Local energies for the spin-1/2 XXZ model on a wheel with six spokes

The bonds ⟨ij⟩ are 1–2, 1–6, 1–7, 2–3, 2–7, 3–4, 3–7, 4–5, 4–7, 5–6, 5–7, 6–7. H = Σ J [Δ SᵢᶻSⱼᶻ − SᵢˣSⱼˣ − SᵢʸSⱼʸ], in the sector whose total Sᶻ is N below its maximum. Enclose the lowest eigenvalue E₀ for
  (a) N = 3; J = 4; Δ = 1/2
  (b) N = 3; J = 4; Δ = 1
  (c) N = 3; J = 4; Δ = 0

Bounds are rounded outwards (lower ones down, upper ones up). Percentages come from the rounded numbers as printed.

(a) No off-diagonal element is positive, so by Perron–Frobenius some ground state is nonnegative and has every symmetry. Up to the site permutations (1 2 3 4 5 6) and (1 3)(4 6), the amplitudes (with their weights) are ψ₁ on ↓↓↓↑↑↑↑ (6), ψ₂ on ↓↓↑↓↑↑↑ (12), ψ₃ on ↓↓↑↑↑↑↓ (6), ψ₄ on ↓↑↓↑↓↑↑ (2), ψ₅ on ↓↑↓↑↑↑↓ (6), ψ₆ on ↓↑↑↓↑↑↓ (3). The weight w counts the configurations that share an amplitude. H is symmetric for the squared norm Σ wψ², and ⟨H⟩ = Σ wψ(Hψ)/Σ wψ². On the amplitudes, H acts as
  (Hψ)₁ = ψ₁ − 4ψ₂ − 4ψ₃ − 2ψ₅
  (Hψ)₂ = −2ψ₁ − 5ψ₂ − 2ψ₃ − 2ψ₄ − 2ψ₅ − 2ψ₆
  (Hψ)₃ = −4ψ₁ − 4ψ₂ − 4ψ₅
  (Hψ)₄ = −12ψ₂ − 3ψ₄ − 6ψ₅
  (Hψ)₅ = −2ψ₁ − 4ψ₂ − 4ψ₃ − 2ψ₄ − 2ψ₅ − 4ψ₆
  (Hψ)₆ = −8ψ₂ − 8ψ₅ − 2ψ₆
The row sums are −9, −15, −12, −21, −18, −18, so E₀ ≥ −21 (Gershgorin).

For any positive ψ, the lowest level is a weighted average of the entry-by-entry ratios Hψ/ψ, as the overlap of ψ with that nonnegative ground state shows. So the least ratio is a lower bound (Barta), while ⟨H⟩ is an upper bound. ψ = (3, 4, 3, 6, 5, 5) gives Hψ = (−35, −64, −48, −96, −76, −82), with ratios of about −11.67, −16, −16, −16, −15.2, −16.4. The least gives E₀ ≥ −82/5 = −16.4, and ⟨H⟩ = (−630 − 3072 − 864 − 1152 − 2280 − 1230)/(54 + 192 + 54 + 72 + 150 + 75) = −3076/199 ≤ −15.4572.

ψ = (6, 10, 8, 15, 12, 13) gives Hψ = (−90, −158, −112, −237, −190, −202), with ratios of about −15, −15.8, −14, −15.8, −15.83, −15.54. The least gives E₀ ≥ −95/6 ≥ −15.8334, and ⟨H⟩ = (−3240 − 18960 − 5376 − 7110 − 13680 − 7878)/(216 + 1200 + 384 + 450 + 864 + 507) ≤ −15.5327.

ψ = (23, 41, 29, 63, 49, 53) gives Hψ = (−355, −639, −452, −975, −762, −826), with ratios of about −15.43, −15.59, −15.59, −15.48, −15.55, −15.58. The least gives E₀ ≥ −452/29 ≥ −15.5863, and ⟨H⟩ = (−48990 − 314388 − 78648 − 122850 − 224028 − 131334)/(3174 + 20172 + 5046 + 7938 + 14406 + 8427) ≤ −15.5542.

Hence −15.5863 ≤ E₀ ≤ −15.5542, a gap of 0.26% of the trial energy's depth below the best unsymmetrized configuration (at −3). Numerically (uncertified) E₀ ≈ −15.5544, so the lower bound has over 99% of the slack.

(b) Now
  (Hψ)₁ = 2ψ₁ − 4ψ₂ − 4ψ₃ − 2ψ₅
  (Hψ)₂ = −2ψ₁ − 6ψ₂ − 2ψ₃ − 2ψ₄ − 2ψ₅ − 2ψ₆
  (Hψ)₃ = −4ψ₁ − 4ψ₂ − 4ψ₅
  (Hψ)₄ = −12ψ₂ − 6ψ₄ − 6ψ₅
  (Hψ)₅ = −2ψ₁ − 4ψ₂ − 4ψ₃ − 2ψ₄ − 4ψ₅ − 4ψ₆
  (Hψ)₆ = −8ψ₂ − 8ψ₅ − 4ψ₆
The row sums are −8, −16, −12, −24, −20, −20, so E₀ ≥ −24.

ψ = (2, 3, 2, 5, 4, 4) gives Hψ = (−24, −52, −36, −90, −66, −72), with ratios of about −12, −17.33, −18, −18, −16.5, −18. The least gives E₀ ≥ −18, and ⟨H⟩ = (−288 − 1872 − 432 − 900 − 1584 − 864)/(24 + 108 + 24 + 50 + 96 + 48) = −594/35 ≤ −16.9714.

ψ = (6, 11, 8, 19, 14, 15) gives Hψ = (−92, −190, −124, −330, −242, −260), with ratios of about −15.33, −17.27, −15.5, −17.37, −17.29, −17.33. The least gives E₀ ≥ −330/19 ≥ −17.3685, and ⟨H⟩ = (−3312 − 25080 − 5952 − 12540 − 20328 − 11700)/(216 + 1452 + 384 + 722 + 1176 + 675) ≤ −17.0620.

ψ = (23, 48, 31, 85, 61, 67) gives Hψ = (−392, −822, −528, −1452, −1044, −1140), with ratios of about −17.04, −17.125, −17.03, −17.08, −17.11, −17.01. The least gives E₀ ≥ −137/8 = −17.125, and ⟨H⟩ = (−54096 − 473472 − 98208 − 246840 − 382104 − 229140)/(3174 + 27648 + 5766 + 14450 + 22326 + 13467) ≤ −17.0890.

Hence −17.125 ≤ E₀ ≤ −17.0890, a gap of 0.32% of the trial energy's depth below the best unsymmetrized configuration (at −6). Numerically E₀ ≈ −17.0891, so the lower bound has over 99% of the slack.

(c) Now
  (Hψ)₁ = −4ψ₂ − 4ψ₃ − 2ψ₅
  (Hψ)₂ = −2ψ₁ − 4ψ₂ − 2ψ₃ − 2ψ₄ − 2ψ₅ − 2ψ₆
  (Hψ)₃ = −4ψ₁ − 4ψ₂ − 4ψ₅
  (Hψ)₄ = −12ψ₂ − 6ψ₅
  (Hψ)₅ = −2ψ₁ − 4ψ₂ − 4ψ₃ − 2ψ₄ − 4ψ₆
  (Hψ)₆ = −8ψ₂ − 8ψ₅
The row sums are −10, −14, −12, −18, −16, −16, so E₀ ≥ −18.

ψ = (3, 4, 4, 6, 5, 5) gives Hψ = (−42, −62, −48, −78, −70, −72), with ratios −14, −15.5, −12, −13, −14, −14.4. The least gives E₀ ≥ −31/2 = −15.5, and ⟨H⟩ = (−756 − 2976 − 1152 − 936 − 2100 − 1080)/(54 + 192 + 96 + 72 + 150 + 75) = −1000/71 ≤ −14.0845.

ψ = (10, 15, 12, 20, 17, 18) gives Hψ = (−142, −214, −168, −282, −240, −256), with ratios of about −14.2, −14.27, −14, −14.1, −14.12, −14.22. The least gives E₀ ≥ −214/15 ≥ −14.2667, and ⟨H⟩ = (−8520 − 38520 − 12096 − 11280 − 24480 − 13824)/(600 + 2700 + 864 + 800 + 1734 + 972) ≤ −14.1747.

ψ = (43, 65, 51, 86, 73, 78) gives Hψ = (−610, −922, −724, −1218, −1034, −1104), with ratios of about −14.19, −14.18, −14.20, −14.16, −14.16, −14.15. The least gives E₀ ≥ −724/51 ≥ −14.1961, and ⟨H⟩ = (−157380 − 719160 − 221544 − 209496 − 452892 − 258336)/(11094 + 50700 + 15606 + 14792 + 31974 + 18252) ≤ −14.1752.

Hence −14.1961 ≤ E₀ ≤ −14.1752, a gap of 0.15% of the trial energy's depth below the best unsymmetrized configuration (at 0). Numerically E₀ ≈ −14.17525, so the lower bound has over 99% of the slack.